Rydberg blockade on a 17-site patch of the honeycomb lattice, at detuning Δ = 0.5

17 atoms sit on a triangular grid of spacing 1 (dots are empty):
 .   .   1   .
   .   2   .
 .   .   3   .
   .   4   .
 .   .   5   .
   6   7   .
 8   .   9  10
  11  12   .
 .   .  13   .
   .  14   .
 .   .  15   .
   .  16   .
 .   .  17   .
A radius of 1.9 blockades 37 pairs. No such pair may be doubly excited. In units of half the Rabi frequency, H = −Σ σˣᵢ − Δk on the allowed configurations, where k counts excited atoms and Δ = 0.5. Bound the lowest energy E₀.

Bounds, including those on Hψ/ψ, ⟨k⟩ and the cliques' levels, are rounded outwards (lower ones down, upper ones up). Widths come from the printed bounds.

Keeping the blockade only inside the cliques {1,2}, {3,4,5}, {6,8,11}, {7,9,10,12}, {13,14}, {15,16,17} enlarges the space, which can only lower the energy. Each clique is then a superatom whose drive grows as √size, with lowest level −(0.5 + √(0.25 + 4×4))/2 > −2.266, −(0.5 + √(0.25 + 4×3))/2 = −2 and −(0.5 + √(0.25 + 4×2))/2 > −1.687, so E₀ ≥ −2.266 − 3×2 − 2×1.687 = −11.64.

Off-diagonal elements are ≤ 0, so E₀ ≥ min Hψ/ψ for any ψ > 0 (Barta). The N(k) configurations with k excitations leave at most F(k) atoms free to be excited. Take ψ = 0.69ᵏ. Then Hψ/ψ (last column) is lowest for an excited set that leaves the most free:
k | N | such a set | its free atoms | F | −k/0.69 − 0.5k − 0.69F ≥
0 | 1 | {} | {1…17} | 17 | −11.73
1 | 17 | {1} | {4…17} | 14 | −11.61
2 | 99 | {1,4} | {6,8…17} | 11 | −11.49
3 | 244 | {1,4,10} | {6,8,11,13…17} | 8 | −11.37
4 | 252 | {1,4,6,10} | {13…17} | 5 | −11.25
5 | 103 | {1,4,10,14,17} | {6,8,11} | 3 | −11.82
6 | 16 | {1,4,6,10,13,16} | {} | 0 | −11.7
So this ψ gives E₀ ≥ −11.82. From above, ψ = 0.65ᵏ weights the rows by N×0.4225ᵏ ≈ 1, 7.18, 17.7, 18.4, 8.03, 1.39, 0.0910. The unrounded weights give ⟨k⟩ ≥ 2.554, so E₀ ≤ −(0.5 + 2/0.65)⟨k⟩ ≤ −9.13.

Now let ψ be any function of k. Barta gives E₀ ≥ −11.45 if every ratio r(k) = ψ(k+1)/ψ(k) has F(k)r(k) ≤ 11.45 − 0.5k − k/r(k−1). Rounding each down:
  r(0) = 11.45/17 → 0.673
  r(1) = (11.45 − 0.5 − 1/0.673)/14 → 0.676
  r(2) = (11.45 − 1 − 2/0.676)/11 → 0.681
  r(3) = (11.45 − 1.5 − 3/0.681)/8 → 0.693
  r(4) = (11.45 − 2 − 4/0.693)/5 → 0.735
  r(5) = (11.45 − 2.5 − 5/0.735)/3 → 0.715
and finally 11.45 − 3 − 6/0.715 ≈ 0.058 ≥ 0. This is a tridiagonal eigenproblem with squared off-diagonals (k+1)F(k) = 17, 28, 33, 32, 25, 18. Rayleigh's upper bound replaces F(k) by its mean (k+1)N(k+1)/N(k), giving 17, 2²×99/17 ≈ 23.3, 3²×244/99 ≈ 22.2, 4²×252/244 ≈ 16.5, 5²×103/252 ≈ 10.2, 6²×16/103 ≈ 5.59.

Or each excited atom brings its own factor:
atoms | neighbours | factor | true occupation ≈
1, 17 | 1: {2,3} | 0.81 | 0.39
2, 16 | 2: {1,3,4} | 0.71 | 0.12
10 | 10: {7,9,12} | 0.82 | 0.50
3, 15 | 3: {1,2,4,5} | 0.44 | 0.04
4, 14 | 4: {2,3,5,7} | 0.81 | 0.24
8 | 8: {6,7,11,12} | 0.77 | 0.30
5, 13 | 5: {3,4,6,7,9} | 0.71 | 0.20
6, 11 | 6: {5,7,8,9,11} | 0.61 | 0.11
7, 12 | 7: {4,5,6,8,9,10,12} | 0.44 | 0.01
9 | 9: {5,6,7,10,11,12,13} | 0.53 | 0.03
Of the 732 configurations, none is worse than the first of these three:
  none excited, all free: −4×0.81 − 4×0.71 − 4×0.44 − 2×0.61 − 0.77 − 0.53 − 0.82 ≥ −11.180
  {1,4,6,12,15} excited, none free: −2.5 − 2/0.81 − 1/0.61 − 2/0.44 ≥ −11.154
  {2,5,8,10,13,16} excited, none free: −3 − 4/0.71 − 1/0.77 − 1/0.82 ≥ −11.153
So E₀ ≥ −11.180, against −11.82 with one factor.

Barta's and Rayleigh's bounds, each optimized separately, with parameters counted after symmetry and widths relative to the 6.6445 that driving provably gains below −3:
  ψ(k), from the two tridiagonal eigenvalues (6 parameters): [−11.4463, −9.1877], 34%
  a factor per excited atom (10 parameters): [−11.1598, −9.5949], 24%
  × a function of k (15 parameters): [−10.6531, −9.6052], 16%
  × a factor per free atom (23 parameters): [−9.8060, −9.6417], 2.5%
  × pair factors at distance 2 in the blockade graph (38 parameters, 0.2 s): [−9.7149, −9.6431], 1.1%
  eigenvector (all 732 configurations): [−9.6446, −9.6445]

Eigenvectors also give E₀ ≥ −8.9185 at Δ = 0.25 and −10.4558 at 0.75. By concavity in Δ, the ground state's ⟨k⟩ lies between 4(9.6445 − 8.9185) = 2.904 and 4(10.4558 − 9.6445) = 3.2452.